A gap from dropping squares of the density: 6 electrons in 5 orbitals of triplet nitrosomethane with its N–O bond stretched to 1.40 Å

Triplet nitrosomethane (CH₃NO, SMILES CN=O), with its N–O bond stretched from 1.23 to 1.40 Å. Its heavy atoms lie in the xy plane. We keep 6 electrons in 5 localized ROHF/6-31G orbitals of the triplet, and freeze the other 18. Filled in the mean field: 1 = pz(O), 2 = σ(N–O). Half filled: 3 = pz(N), 4 = π*(N–O). Empty: 5 = σ*(N–O).
H = Σ h_pq E_pq + ½ Σ (pq|rs) (E_pq E_rs − δ_qr E_ps), where E_pq = a†_p↑ a_q↑ + a†_p↓ a_q↓. It is defined by these rounded integrals, in millihartree, with h_pq = h_qp and (pq|rs) = (qp|rs) = (rs|pq). Any others are small, and are set to zero.
h11 = −3435, h22 = −3910, h33 = −2576, h44 = −3352, h55 = −2969, h13 = 188, h24 = 11, h25 = 350, h45 = 86
(11|11) = 718, (11|22) = 597, (11|33) = 394, (11|44) = 644, (11|55) = 572, (22|22) = 750, (22|33) = 513, (22|44) = 588, (22|55) = 703, (33|33) = 631, (33|44) = 394, (33|55) = 553, (44|44) = 708, (44|55) = 576, (55|55) = 715
(12|12) = 44, (13|13) = 69, (14|14) = 32, (15|15) = 26, (23|23) = 22, (24|24) = 33, (25|25) = 206, (34|34) = 10, (35|35) = 31, (45|45) = 33
(11|13) = −116, (11|24) = −11, (11|25) = −152, (11|45) = −32, (22|13) = −24, (22|24) = 3, (22|25) = −42, (22|45) = −10, (33|13) = 75, (33|24) = 20, (33|25) = 116, (33|45) = 13, (44|13) = −93, (44|24) = −12, (44|25) = −144, (44|45) = −36, (55|13) = −10, (55|24) = 14, (55|25) = −2, (55|45) = −11
(12|14) = −1, (12|15) = −23, (12|23) = 6, (12|34) = −1, (12|35) = 22, (13|24) = 11, (13|25) = 94, (13|45) = 15, (14|15) = −3, (14|23) = 1, (14|34) = −9, (14|35) = 1, (15|23) = 12, (15|35) = −1, (23|34) = −2, (23|35) = 21, (24|25) = 19, (24|45) = −21, (25|45) = 27, (34|35) = −2

The aim is a proved window on the lowest triplet level of one symmetry, with a gap that comes from an operator below H whose levels can be written down. The exact low levels and their states were computed first, by diagonalization. No proof relies on them, but they were used to pose the problem, and help to choose the symmetry, where to start, which bounds to try or keep and when to stop. A ket such as |2uudu⟩ is the normalized, spin-adapted configuration with those occupations n1, n2, …, where u and d are single electrons that raise and lower the running spin by ½ (Condon–Shortley phases, creators in orbital order). Numbers are shown rounded, so 0.00 need not be exactly zero, and bounds are rounded outwards. Any number whose inputs aren't all shown comes from unrounded values, and a list of the lowest or largest may stop within a tie.

Setting up
Every term of H conserves the parity of n1 + n3. E₁ ≤ E₂ ≤ … are the levels of H on the 24 triplet configurations of 6 electrons with n1 + n3 odd.
Measure energies from ⟨22uu0|H|22uu0⟩ = −12344. The mean field of |22uu0⟩, F_pq = h_pq + Σ_r n_r [(pq|rr) − ½(pr|rq)], has F11 = −579.5, F22 = −936.5, F33 = −148.5, F44 = −210, F55 = 446, F13 = −33, F24 = 8 and F45 = −18, with the rest at most 1 in size.
The lowest diagonal energies:
  |22uu0⟩ at 0
  ⟨u22u0|H|u22u0⟩ = F33 − F11 + ½(33|33) − (11|33) + ½(13|13) − ½(14|14) + ½(34|34) = −148.5 + 579.5 + ½·631 − 394 + ½·69 − ½·32 + ½·10 = 376 (pz(O) → pz(N))
  |u202u⟩ at 431
  ⟨22u0u|H|22u0u⟩ = F55 − F44 + ½(44|44) − (44|55) + ½(34|34) − ½(35|35) + ½(45|45) = 446 + 210 + ½·708 − 576 + ½·10 − ½·31 + ½·33 = 440 (π* → σ*)
  ⟨2uu20|H|2uu20⟩ = F44 − F22 + ½(44|44) − (22|44) − ½(23|23) + ½(24|24) + ½(34|34) = −210 + 936.5 + ½·708 − 588 − ½·22 + ½·33 + ½·10 = 503 (σ → π*)

A trial state for E₁
Let ψ be the normalized lowest state in a trial space of selected configurations, with the mean μ (an upper bound), the residual r = (H − μ)ψ and the variance σ² = |r|². Select |22uu0⟩. Then μ = 0.0 and σ² = 61100. Adding a configuration f, with residual r and Δ = H_ff − μ, should lower μ by the second-order gain √(Δ²/4 + r²) − Δ/2 ≈ r²/Δ. Each addition cancels its share of σ², but brings new residuals.
Candidates to add:
  |20uu2⟩ (σ² → σ*²): r = 206, Δ = 1830, gain 23, share 69%
  |uu2ud⟩ (pz(O) σ → pz(N) σ*): r = 94.7, Δ = 1392, gain 6.4, share 15%
  |ud2uu⟩: r = −75, Δ = 1275.5, gain 4.4, share 9%
Add them all. Then μ = −30.67 and σ² = 5120. If the first level is E and the second is at least β > μ, then ⟨(H − E)(H − β)⟩ ≥ 0 gives Temple's bound E ≥ μ − σ²/(β − μ), whose last term is the loss.

Dropping every square
For any occupations ν, put ρ_pp = n_p − ν_p and, for p < q, ρ_pq = E_pq + E_qp. With a and b running over these pairs, H = c + Σ u_a ρ_a + W, where W = ½ Σ (a|b) ρ_a ρ_b and u_pq = h_pq + Σ_r [ν_r (pq|rr) − ½(pr|rq)]. Any part of W with a positive definite matrix is a sum of squares and can be dropped, as in Onsager's argument.
Take ν from |22uu0⟩, so that u_pq = F_pq + ½ Σ_r (ν_r − 1)(pr|rq):
  u11 = −579.5 + ½(718 + 44 − 26) = −211.5
  u22 = −936.5 + ½(44 + 750 − 206) = −642.5
  u33 = −148.5 + ½(69 + 22 − 31) = −118.5
  u44 = −210 + ½(32 + 33 − 33) = −194
  u55 = 446 + ½(26 + 206 − 715) = 204.5
  u13 = −33 + ½(−116 + 6 + 1) = −87.5
  u25 = −1 + ½(−23 − 42 + 2) = −32.5
  u24 = −4.5, u45 = −4.5
There W has the mean ½ Σ (pq|pq)⟨ρ_pq²⟩ = ½·69 + ½·32 + 26 + ½·22 + ½·33 + 206 + ½·31 + ½·33 = 342, so c = −342. The matrix (a|b) is positive definite, by an exact check, so W ≥ 0. That leaves the one-electron operator 1678.5 + Σ u_pq E_pq. Rotating the orbitals within each symmetry to diagonalize u turns its diagonal into −264.1, −643.8, −65.9, −194.0 and 205.8. The lowest fillings in this sector:
  22110, one triplet: 1678.5 − 2·264.1 − 2·643.8 − 65.9 − 194.0 = −397.2
  12210, one triplet: −397.2 + 264.1 − 65.9 = −199.0
  12021, one triplet: −397.2 + 264.1 + 65.9 − 194.0 + 205.8 = −55.4
So E₁ ≥ −398 and E₂ ≥ −199. With β = −199, which isn't above μ, there's no bound yet.

Keeping the Coulomb terms
For a diagonal bound, keep back C = ½κ Σ (pp|qq) ρ_pp ρ_qq − ½η Σ ρ_pp² from W, and borrow ½ε ρ_pq² for each p < q, with ε large enough that the rest is positive definite given Σ ρ_pp = 0. Since ρ_pq is at most m = 2 − |n_p + n_q − 2| in size, H is at least the diagonal B = c + Σ u_pp ρ_pp + C − Σ |u_pq| m − ½ε Σ m². Scan 21 pairs of κ and η. With β for level 2 of B, these rows have the best pair and some others:
  κ = 0 and η = 0: ε = 0, β = −410.5
  κ = 0.5 and η = 0: ε = 159.5, β = −1884
  κ = 0.8 and η = 0: ε = 770.5, β = −10429
  κ = 1 and η = 5: ε = 14525.5, β = −202998
  κ = 1 and η = 10: ε = 7135, β = −99536
  κ = 1 and η = 20: ε = 3440, β = −47816
  κ = 1 and η = 40: ε = 1592.5, β = −21971
With κ = 0 and η = 0, an exact check allows ε = 0, and B is lowest in this sector for these occupations:
  22110, one triplet: −342 + 0 + 0 − 161.5 + 0 = −503.5
  12210, one triplet: −342 + 93 + 0 − 161.5 + 0 = −410.5
  12021, one triplet: −342 + 340.5 + 0 − 124.5 + 0 = −126
So E₁ ≥ −504 and E₂ ≥ −411. With β = −411, which isn't above μ, there's no bound yet.

Giving the squares back to the lowest configurations
On |22uu0⟩, |u22u0⟩, |u202u⟩, |22u0u⟩, |02u2u⟩, |2uu20⟩ and |u220u⟩, B is −503.5, −410.5, −126, −77, −33, −27 and 16, whereas H_ff is 0, 376, 431, 440, 642, 503 and 1047. On the rest, B ≥ 65. Of six such sets of lowest configurations that were tried, this one best combines a wide gap with a small matrix.
Let i and j run over a model space, and on the span of the other configurations let H be at least a diagonal matrix with entries b_f > e. Completing the square in their amplitudes folds them into the effective Hamiltonian M_ij = H_ij − Σ_f H_if H_fj/(b_f − e) (Löwdin's partitioning). As H − e has no more negative eigenvalues than M − e, and M falls as e rises, level k is at least the lesser of e and M's k-th eigenvalue.
Fold into |22uu0⟩, |u22u0⟩, |u202u⟩, |22u0u⟩, |02u2u⟩, |2uu20⟩ and |u220u⟩, with b_f = B_f and e = 35. This e is a round value near the best one, which was found numerically. The largest terms:
  |20uu2⟩: couplings 206, 0, 0, −19, 0, 27, 0; H_ff = 1830, b_f − e = 1155.5
  |uu220⟩: couplings 10, −33, −21, 0, 12, −54, 21; H_ff = 713, b_f − e = 31
  |uu2ud⟩: couplings 95, −257, 0, 0, 0, 17, −31; H_ff = 1392, b_f − e = 392.5
  |uu2du⟩: couplings 33, −117, 2.4, −12, 1.2, −12, 61; H_ff = 1197, b_f − e = 392.5
  |ud2uu⟩: couplings −75, 205, −1.4, 8.5, 2.1, 0, −24; H_ff = 1275.5, b_f − e = 392.5
  |uu202⟩: couplings 0, −27, 0, 82, 0, 0, −365; H_ff = 1999, b_f − e = 828
  |0uu22⟩: couplings 0, 0, 94, 0, 155, 26, 0; H_ff = 1564, b_f − e = 779
Then:
  M11 = 0 − 206²/1155.5 − 95²/392.5 − 75²/392.5 − … = −86
  M22 = 376 − 257²/392.5 − 205²/392.5 − 33²/31 − … = −57
  M33 = 431 − 113²/686 − 21²/31 − 94²/779 − … = 382
  M44 = 440 − 141²/735 − 82²/828 − 31²/299.5 − … = 398
  M12 = 0 + 95·257/392.5 + 75·205/392.5 + 10·33/31 + … = 120
M's lower triangle:
  |22uu0⟩: −86
  |u22u0⟩: 120, −57
  |u202u⟩: 8, −23, 381.7
  |22u0u⟩: 4, −15, 10, 398
  |02u2u⟩: 2, 13, −45, 30, 590
  |2uu20⟩: 10, −56, −63, −28, −12, 378
  |u220u⟩: −22, 74, 23, −29, 1, 38, 849
Its lowest eigenvalues are −202, 42, 316, 379 and 455. So E₂ ≥ 35. With β = 35, E₁ ≥ −30.67 − 5120/65.7 = −109.
Keeping squares within bonds was also tried, and gives β = −382 (computed), so it isn't used.

Improving the trial state for E₁
Candidates to add:
  |2uudu⟩ (σ → σ*): r = 0.992·25.3 + 0.11·9.8 + 0.048·8.1 − 0.053·0.47 = 26.5, Δ = 777, gain 0.90, share 14%
  |2uduu⟩: r = −0.992·15.6 − 0.106·42 − 0.048·13 + 0.053·0.82 = −20.5, Δ = 835, gain 0.50, share 8%
  |2uu02⟩ (σ π* → σ*²): r = 0.992·27 + 0.11·13 − 0.053·17 + 0.048·0.71 = 27.3, Δ = 1385, gain 0.54, share 15%
  |20u2u⟩: r = −0.992·19 − 0.11·9 + 0.048·9.2 = −19.4, Δ = 1450, gain 0.26, share 7%
  |u22u0⟩: r = 0.053·257 + 0.048·205 = 23.5, Δ = 407, gain 1.35, share 11%
  |uu2du⟩: r = 0.992·33.5 − 0.053·78 − 0.106·38 − 0.048·53 = 22.5, Δ = 1228, gain 0.41, share 10%
  |u02u2⟩ (pz(O) σ² → pz(N) σ*²): r = 0.053·354 + 0.048·170 + 0.106·35 = 30.6, Δ = 2340, gain 0.40, share 18%
  |02uu2⟩ (pz(O)² → σ*²): r = 0.992·26 − 0.11·44 + 0.048·23 + 0.053·14 = 23, Δ = 1279, gain 0.41, share 10%
Add all but |2uduu⟩ and |20u2u⟩, the best six of these for the window. Then μ = −35.2 and σ² = 1110. So E₁ ≥ −35.2 − 1110/70.2 = −51.1. Choosing by gain gives μ = −35.3, σ² = 1390, E₁ ≥ −55.1. From here, aim for a window of at most 0.5 on E₁.
The largest |r| are 19 on |20u2u⟩, 18 on |u220u⟩ and 16 on |2uduu⟩. Totals above each cut:
  above 10: three configurations, gain 0.85, share 84%
  above 5: four configurations, gain 0.97, share 92%
  above 3: nine configurations, gain 1.1, share 99.1%
  above 0.5: 12 configurations, gain 1.1, share 99.996%
This step's goal is to bring the window on E₁ below 0.46. Of the cuts on |r| that were tried (10, 5 and 3), take the highest that meets the goal. Add all above 3, and then any whose new residuals are above it, which takes the trial space from 10 to 20 configurations. Then μ = −36.290 and σ² = 10.8. So E₁ ≥ −36.2897 − 10.8/71.3 = −36.442.

Result
So E₁ lies in [−36.442, −36.289], a window of 0.153. Diagonalization gives E₁ = −36.3078 and E₂ = 251 (computed).
Temple's loss with each β, for the states with σ² = 5120 and 10.8:
  no squares kept, β = −199: no bound
  Coulomb terms, β = −411: no bound
  folding, β = 35: 78 and 0.15
  the exact E₂, β = 251: 18 and 0.038